Beyond T2 with three-electron density matrices: H₂NSeH with N–H1 at 1.5 Å, (6e, 6o)

The model geometry is Cs, with these bond lengths in Å: N–Se 1.85; N–H1, N–H2 1.01; Se–H3 1.48. Angles: H1–N–Se 111°, H3–Se–N 96°. Dihedral: H1–N–Se–H3 118°. From there N–H1 is set to 1.5 Å, the pieces moving rigidly. H is the Coulomb Hamiltonian of 6 electrons in the 6 natural orbitals of a singlet CASSCF/def2-SVP solution, with 19 inner orbitals kept full. This finite model is defined by its integrals in double precision, and its lower bounds say nothing about the continuum.

Orbitals (main atomic weights):
1: σ(N–H2); N 2p 58%, H2 1s 35%
2: σ(N–Se); N 2p 55%, Se 4p 39%
3: σ(N–H1); N 2p 53%, H1 1s 43%
4: σ*(N–H1); H1 1s 54%, N 2p 35%
5: σ*(N–Se); Se 4p 47%, N 2p 30%, non-valence 10%
6: σ*(N–H2); H2 1s 53%, N 2p 27%, non-valence 11%

The determinant Φ with occupations |222000⟩ lies at −2455.5731 hartree. E is H's lowest singlet eigenvalue, in millihartree (mEh) from there, and −E will be called the correlation energy. How much of the gap that the two-electron conditions leave do the four three-electron conditions close, and which of them matter?

Energy bounds are rounded outwards (lower ones down, upper ones up). The gaps and percentages that follow come from the printed numbers, except the last sentence's shares, which are rounded to add up to 100%.

⟨H⟩ is linear in the one- and two-electron density matrices (the moments), so its minimum under conditions that every state obeys is a lower bound, here certified in interval arithmetic. The minimizing moments are called the optimum. With annihilators a, occupations n = a†a and their total N, ⟨B†B⟩ ≥ 0 for any linear combination B of monomials aa (D), a†a† (Q) or a†a (G). For aaa (T1) or a†aa (T2), the three-electron terms cancel in ⟨B†B + BB†⟩ ≥ 0. The moments are spin-invariant, and obey the sum rules ⟨X(N − 6)⟩ = ⟨XS_z⟩ = 0 for X = 1 or a†a.

Full CI (175 singlet functions) gives a state Ψ with the leading weights |222000⟩ 0.931, |220200⟩ 0.035, |202020⟩ 0.011, |022002⟩ 0.0065, |211110⟩ 0.0054, |112011⟩ 0.0040. Ψ proves E ≤ −100.5845 and is numerically exact, so a lower bound's gap to that is its own slack. With two-electron moments alone:
conditions | E ≥ | gap | gap over −E | seconds
DQG | −106.16 | 5.5755 | 5.5% | 0.3
DQG+T1 | −102.370 | 1.7855 | 1.8% | 0.4
DQG+T1+T2 | −100.908 | 0.3235 | 0.32% | 3.2

T1 and T2 each ask only that a sum of two squares be positive. With three-electron moments as further unknowns, each square can be held positive alone: ⟨B†B⟩ ≥ 0 for B of type aaa (D3) and a†a†a† (Q3), which add up to T1, and a†aa (E3) and a†a†a (F3), which add up to T2. The sum rules, now also with X = a†a†aa, tie the 20 electron triples to the 15 pairs. The unknowns grow from 372 to 3,067, and the new conditions are matrices of these sizes.
operators | size
D3, Q3, spin 1/2 | 70
D3, Q3, spin 3/2 | 20
E3, F3, spin 1/2 | 216
E3, F3, spin 3/2 | 90

Each line below adds some of them to DQG+T1+T2. An eigenvalue is the least value of a condition's mean square over B with coefficients of norm 1, and the last column has those below −10⁻⁵ of the conditions left out, at the optimum found. That optimum is uncertified. Its three-electron moments do not enter ⟨H⟩ and need not be unique, so one violated inequality can sometimes be mended at no cost, even where the whole condition cannot.
added | E ≥ | gap over −E | share of the DQG+T1+T2 gap closed | seconds | eigenvalues
D3 and Q3 | −100.908 | 0.32% | 0% | 37 | E3 −0.0024, F3 −0.0026
E3 | −100.6083 | 0.024% | 93% | 42 | Q3 −0.00008, F3 −0.00013
F3 | −100.6127 | 0.028% | 91% | 37 | D3 −0.00011, E3 −0.00016
E3 and F3 | −100.5906 | 0.0061% | 98% | 40 | –
all four | −100.5905 | 0.0060% | 98% | 46 | –

With D3 and Q3, the optimum violates F3, for example on orbitals 1 [σ(N–H2)], 3 [σ(N–H1)] and 6 [σ*(N–H2)]. Take B₁ = a†₃↑a†₆↑a₁↓ and B₂ = a†₁↑a†₃↑a₆↓.
rounded mean of | Ψ | optimum
B₁†B₁ = n₁↓(1−n₃↑)(1−n₆↑) = n₁↓ − n₁↓n₃↑ − n₁↓n₆↑ + n₁↓n₃↑n₆↑ | 0.03882 | 0.03896
B₂†B₂ = (1−n₁↑)(1−n₃↑)n₆↓ | 0.00041 | 0.00023
B₁†B₂ = (1−n₃↑)a†₁↑a†₁↓a₆↓a₆↑ | −0.00387 | −0.00329
In the last column the cross term's size exceeds the Cauchy–Schwarz limit √(0.03896×0.00023) = 0.00299. For B = B₁ + 10B₂, ⟨B†B⟩ = 0.03896 + 100×0.00023 − 20×0.00329 = −0.00384, against 0.00242 in Ψ. T2 lets this pass, because the optimum's ⟨BB†⟩ is about 93, which makes up for it. Imposing this 2×2 block alone gains next to nothing.

The optima can be compared with Ψ. In this selection, n with no arrow counts both spins, and S is an orbital's spin.
rounded mean of | Ψ | all four | DQG+T1+T2 | DQG
n₁ | 1.977 | 1.977 | 1.977 | 1.974
n₂ | 1.964 | 1.964 | 1.964 | 1.961
n₃ | 1.918 | 1.918 | 1.917 | 1.912
n₄ | 0.083 | 0.083 | 0.083 | 0.088
n₅ | 0.035 | 0.035 | 0.036 | 0.039
n₆ | 0.022 | 0.022 | 0.023 | 0.025
a†₄↑a†₄↓a₃↓a₃↑ | −0.186 | −0.186 | −0.186 | −0.195
a†₅↑a†₅↓a₂↓a₂↑ | −0.108 | −0.108 | −0.109 | −0.118
a†₆↑a†₆↓a₁↓a₁↑ | −0.083 | −0.083 | −0.083 | −0.091
S₂·S₅ | −0.006 | −0.006 | −0.006 | −0.006
S₃·S₄ | −0.005 | −0.005 | −0.005 | −0.004

So −100.5905 ≤ E ≤ −100.5845. The three-electron conditions divide the gap by about 0.3235/0.0060 = 54, for 14 times the run time. What is left is the sum of the certificate's squares in Ψ. In the one found, before rounding, F3 holds 55%, E3 holds 43% and the others 2%.